Three lower bounds compared for a quadratic-plus-quartic potential in four dimensions

(a) A particle in four dimensions has H = −∇² + V with V = r⁴/10 + r² (ħ²/2m = 1). E₀ is its lowest energy with angular momentum ℓ = 1. Bound E₀ by a solvable potential, by a factorization and by Temple's inequality.
(b) As in (a), with ℓ = 2.

Bounds are rounded outwards (lower ones down, upper ones up), and energy variances are rounded up. Gaps, percentages and ratios of misses come from the rounded numbers as printed.

(a) Writing ψ = rYf(r), with Y a spherical harmonic, makes f a radial function in 6 dimensions, with ∇²f = f″ + 5f′/r and weight r⁵.

The harmonic potential V₀ = 25r²/16 has levels eₙ = (5/4)(4n + 6). Since
  V − V₀ + 4/5 = r⁴/10 − 9r²/16 + 4/5 = (1/10)(r² − 45/16)² + 23/2560 ≥ 0
min–max gives E₀ ≥ 15/2 − 4/5 = 67/10.

For real W(r), integrating ‖f′ + Wf‖² by parts gives H = A†A + U, with A = d/dr + W and U = V + div W − W², where div W = W′ + 5W/r (it is enough to treat f that vanish near r = 0). As A†A ≥ 0, E₀ ≥ inf U, and a number lies under U if the difference can be written with no negative term. With W = br² + ar, U = (1/10 − b²)r⁴ − 2abr³ + (1 − a²)r² + 7br + 6a, and inf U is largest near a = 1.14 and b = 0.0670. For W = 3r²/50 + 23r/20,
  div W = 21r/50 + 69/10 and W² = 9r⁴/2500 + 69r³/500 + 529r²/400
  U = 241r⁴/2500 − 69r³/500 − 129r²/400 + 21r/50 + 69/10
  U − 34/5 = r(r − 5/3)²(241r/2500 + 11/60) + (1/48)(r − 482/225)² + 2669/607500 ≥ 0
so E₀ ≥ 34/5 = 6.8.

Let E₁ be the next level in this sector. The harmonic potential V₀ = 16r²/9 has levels eₙ = (4/3)(4n + 6). Since
  V − V₀ + 14/9 = r⁴/10 − 7r²/9 + 14/9 = (7/72)(r² − 4)² + r⁴/360 ≥ 0
min–max gives E₁ ≥ 40/3 − 14/9 = 106/9. If E₁ ≥ ρ, then (H − E₀)(H − ρ) ≥ 0, so a state of mean energy η < ρ and variance σ² gives Temple's bounds η − σ²/(ρ − η) ≤ E₀ ≤ η.

For f = φ = e^(−5r²/8), (H − 15/2)f = (r⁴/10 − 9r²/16)φ. Averaging over the normalized φ², ⟨rⁿ⁺²⟩/⟨rⁿ⟩ = 2(n + 6)/5, so ⟨r²⟩ = 12/5, ⟨r⁴⟩ = 192/25, ⟨r⁶⟩ = 768/25 and ⟨r⁸⟩ = 18432/125. Then
  (f, (H − 15/2)f) = ⟨r⁴/10 − 9r²/16⟩ = 96/125 − 27/20 = −291/500
  ‖(H − 15/2)f‖² = ⟨r⁸/100 − 9r⁶/80 + 81r⁴/256⟩ = 4608/3125 − 432/125 + 243/100 = 5607/12500
so η = 15/2 − 291/500 = 3459/500 and σ² = 5607/12500 − (291/500)² < 0.11. Thus E₀ ≥ 3459/500 − 0.11/(106/9 − 3459/500) > 6.8953.

So 6.8953 ≤ E₀ ≤ 6.9180, a gap of 0.33% of the height above the bottom of the well. Numerically (uncertified) E₀ ≈ 6.90833. On the same scale the lower bounds 6.7000, 6.8000 and 6.8953 miss it by 3.0%, 1.6% and 0.19%, and the upper by 0.14%. Here Temple's inequality comes 0.10833/0.01303 ≈ 8.3 times closer than the factorization.

(b) Writing ψ = r²Yf(r), with Y a spherical harmonic, makes f a radial function in 8 dimensions, with ∇²f = f″ + 7f′/r and weight r⁷.

The harmonic potential V₀ = 25r²/16 has levels eₙ = (5/4)(4n + 8). Since
  V − V₀ + 4/5 = r⁴/10 − 9r²/16 + 4/5 = (1/10)(r² − 45/16)² + 23/2560 ≥ 0
min–max gives E₀ ≥ 10 − 4/5 = 46/5.

For real W(r), integrating ‖f′ + Wf‖² by parts gives H = A†A + U, with A = d/dr + W and U = V + div W − W², where div W = W′ + 7W/r (it is enough to treat f that vanish near r = 0). With W = br² + ar, U = (1/10 − b²)r⁴ − 2abr³ + (1 − a²)r² + 9br + 8a, and inf U is largest near a = 1.17 and b = 0.0716. For W = r²/16 + 19r/16,
  div W = 9r/16 + 19/2 and W² = r⁴/256 + 19r³/128 + 361r²/256
  U = 123r⁴/1280 − 19r³/128 − 105r²/256 + 9r/16 + 19/2
  U − 149/16 = r(r − 15/8)²(123r/1280 + 217/1024) + (765/16384)(r − 2)² + 279r/65536 + 3/4096 ≥ 0
so E₀ ≥ 149/16 = 9.3125.

The harmonic potential V₀ = 16r²/9 has levels eₙ = (4/3)(4n + 8). Since
  V − V₀ + 14/9 = r⁴/10 − 7r²/9 + 14/9 = (7/72)(r² − 4)² + r⁴/360 ≥ 0
min–max gives E₁ ≥ 16 − 14/9 = 130/9.

For f = φ = e^(−2r²/3), (H − 32/3)f = (r⁴/10 − 7r²/9)φ. Averaging over the normalized φ², ⟨rⁿ⁺²⟩/⟨rⁿ⟩ = 3(n + 8)/8, so ⟨r²⟩ = 3, ⟨r⁴⟩ = 45/4, ⟨r⁶⟩ = 405/8 and ⟨r⁸⟩ = 8505/32. Then
  (f, (H − 32/3)f) = ⟨r⁴/10 − 7r²/9⟩ = 9/8 − 7/3 = −29/24
  ‖(H − 32/3)f‖² = ⟨r⁸/100 − 7r⁶/45 + 49r⁴/81⟩ = 1701/640 − 63/8 + 245/36 = 9149/5760
so η = 32/3 − 29/24 = 227/24 and σ² = 9149/5760 − (29/24)² = 739/5760. Thus E₀ ≥ 227/24 − (739/5760)/(130/9 − 227/24) > 9.4326.

So 9.4326 ≤ E₀ ≤ 9.4584, a gap of 0.27% of the height above the bottom of the well. Numerically (uncertified) E₀ ≈ 9.44736. On the same scale the lower bounds 9.2000, 9.3125 and 9.4326 miss it by 2.6%, 1.4% and 0.16%, and the upper by 0.12%. Here Temple's inequality comes 0.13486/0.01476 ≈ 9.1 times closer than the factorization.